Testing the harmonic approximation for a cosh-type well in three-dimensional hyperbolic space

(a) A particle in three-dimensional hyperbolic space of curvature −1 has H = −∇² + V with V = 4 cosh⁴r − 6 sech²r (ħ²/2m = 1), where r is the distance from a fixed point. E₀ is its lowest energy. Let C be the estimate of E₀ from the harmonic approximation at the minimum of V. Prove or refute the claim E₀ ≥ C.
(b) As in (a), with V = 9 cosh⁴r − 6 sech²r.

Bounds are rounded outwards (lower ones down, upper ones up), and in the proof C is rounded towards E₀. Gaps and percentages come from the rounded numbers as printed.

(a) The ground state has no node, so work among radial states. Here ∇²ψ = ψ″ + 2ψ′ coth r, with weight sinh²r. Put y = sech²r ∈ (0, 1], so that y′ = −2y tanh r, tanh²r = 1 − y and V = 4/y² − 6y.

V is least at r = 0, where V ≈ −2 + 14r², a 3-dimensional oscillator. So C = −2 + 3√14 < 9.23.

For real W(r), integrating ‖ψ′ + Wψ‖² by parts gives H = A†A + U, with A = d/dr + W and U = V + div W − W², where div W = W′ + 2W coth r. As A†A ≥ 0, E₀ ≥ inf U, and a number lies under U if the difference can be written with no negative term. With W = a tanh r, U = 4/y² + 2a − a² + (a² + a − 6)y, and inf U is largest near a = 4.79. For W = 5 tanh r,
  div W = 10 + 5y and W² = 25 − 25y
  U = 4/y² − 15 + 24y
  y²(U − 79/8) = 4 − 199y²/8 + 24y³ = (y − 2/3)²(1 + 24y) + (49/8)(y − 16/21)² ≥ 0
so E₀ ≥ 79/8 > 9.87. That exceeds C, so the claim is true here.

Upper bound. The mean energy of any trial state is at least E₀. The state ψ = (sech r)^a has ⟨yⁿ⁺¹⟩/⟨yⁿ⟩ = 2(a + n − 1)/(2a + 2n + 1), and kinetic energy 3a²/(2a + 1). So ⟨H⟩ = 3a²/(2a + 1) + (2a − 1)(2a − 3)/((a − 3)(a − 2)) − 12(a − 1)/(2a + 1), which has a minimum near a = 6.20, and a = 6 gives E₀ ≤ 108/13 + 33/4 − 60/13 = 621/52 < 11.95.

A more flexible state does better. Take ψ = (1 − 3y/4)φ with φ = sech⁸r, so that ψ′/φ = (15y/2 − 8) tanh r. Averaging over the normalized φ², ⟨yⁿ⁺¹⟩/⟨yⁿ⟩ = 2(n + 7)/(2n + 17), so ⟨1/y²⟩ = 13/8, ⟨1/y⟩ = 5/4, ⟨y⟩ = 14/17, ⟨y²⟩ = 224/323 and ⟨y³⟩ = 192/323. Then
  norm = ⟨1 − 3y/2 + 9y²/16⟩ = 1 − 21/17 + 126/323 = 50/323
  kinetic = ⟨64 − 184y + 705y²/4 − 225y³/4⟩ = 64 − 2576/17 + 39480/323 − 10800/323 = 24/19
  potential = ⟨4/y² − 6/y + 9/4 − 6y + 9y² − 27y³/8⟩ = 13/2 − 15/2 + 9/4 − 84/17 + 2016/323 − 648/323 = 37/68
and E₀ ≤ (24/19 + 37/68)/(50/323) = 467/40 < 11.68.

So 9.87 ≤ E₀ ≤ 11.68, a gap of 13% of the zero-point energy (13.6). Numerically (uncertified) E₀ ≈ 11.598. On the same scale the lower bound misses it by 13%, and the upper bounds 11.95 and 11.68 by 2.6% and 0.60%. C ≈ 9.225 lies below the numerical E₀ by 17% of that scale.

(b) Put y = sech²r ∈ (0, 1], so that y′ = −2y tanh r, tanh²r = 1 − y and V = 9/y² − 6y.

V is least at r = 0, where V ≈ 3 + 24r², a 3-dimensional oscillator. So C = 3 + 3√24 = 3 + 6√6 < 17.70.

With W = a tanh r, U = 9/y² + 2a − a² + (a² + a − 6)y, and inf U is largest near a = 6.19. For W = 6 tanh r,
  div W = 12 + 6y and W² = 36 − 36y
  U = 9/y² − 24 + 36y
  y²(U − 75/4) = 9 − 171y²/4 + 36y³ = (y − 4/5)²(261/20 + 36y) + (9/5)(y − 3/5)² ≥ 0
so E₀ ≥ 75/4 = 18.75. That exceeds C, so the claim is true here.

Upper bound. The state ψ = (sech r)^a has ⟨yⁿ⁺¹⟩/⟨yⁿ⟩ = 2(a + n − 1)/(2a + 2n + 1), and kinetic energy 3a²/(2a + 1). So ⟨H⟩ = 3a²/(2a + 1) + 9(2a − 1)(2a − 3)/(4(a − 3)(a − 2)) − 12(a − 1)/(2a + 1), which has a minimum near a = 7.64, and a = 8 gives E₀ ≤ 192/17 + 117/8 − 84/17 = 2853/136 < 20.98.

A more flexible state does better. Take ψ = (1 − 3y/4)φ with φ = sech¹⁰r, so that ψ′/φ = (9y − 10) tanh r. Averaging over the normalized φ², ⟨yⁿ⁺¹⟩/⟨yⁿ⟩ = 2(n + 9)/(2n + 21), so ⟨1/y²⟩ = 323/224, ⟨1/y⟩ = 19/16, ⟨y⟩ = 6/7, ⟨y²⟩ = 120/161 and ⟨y³⟩ = 528/805. Then
  norm = ⟨1 − 3y/2 + 9y²/16⟩ = 1 − 9/7 + 135/322 = 43/322
  kinetic = ⟨100 − 280y + 261y² − 81y³⟩ = 100 − 240 + 31320/161 − 42768/805 = 1132/805
  potential = ⟨9/y² − 27/(2y) + 81/16 − 6y + 9y² − 27y³/8⟩ = 2907/224 − 513/32 + 81/16 − 36/7 + 1080/161 − 1782/805 = 17523/12880
and E₀ ≤ (1132/805 + 17523/12880)/(43/322) = 7127/344 < 20.72.

So 18.75 ≤ E₀ ≤ 20.72, a gap of 11% of the zero-point energy (17.7). Numerically (uncertified) E₀ ≈ 20.666. On the same scale the lower bound misses it by 11%, and the upper bounds 20.98 and 20.72 by 1.8% and 0.31%. C ≈ 17.697 lies below the numerical E₀ by 17% of that scale.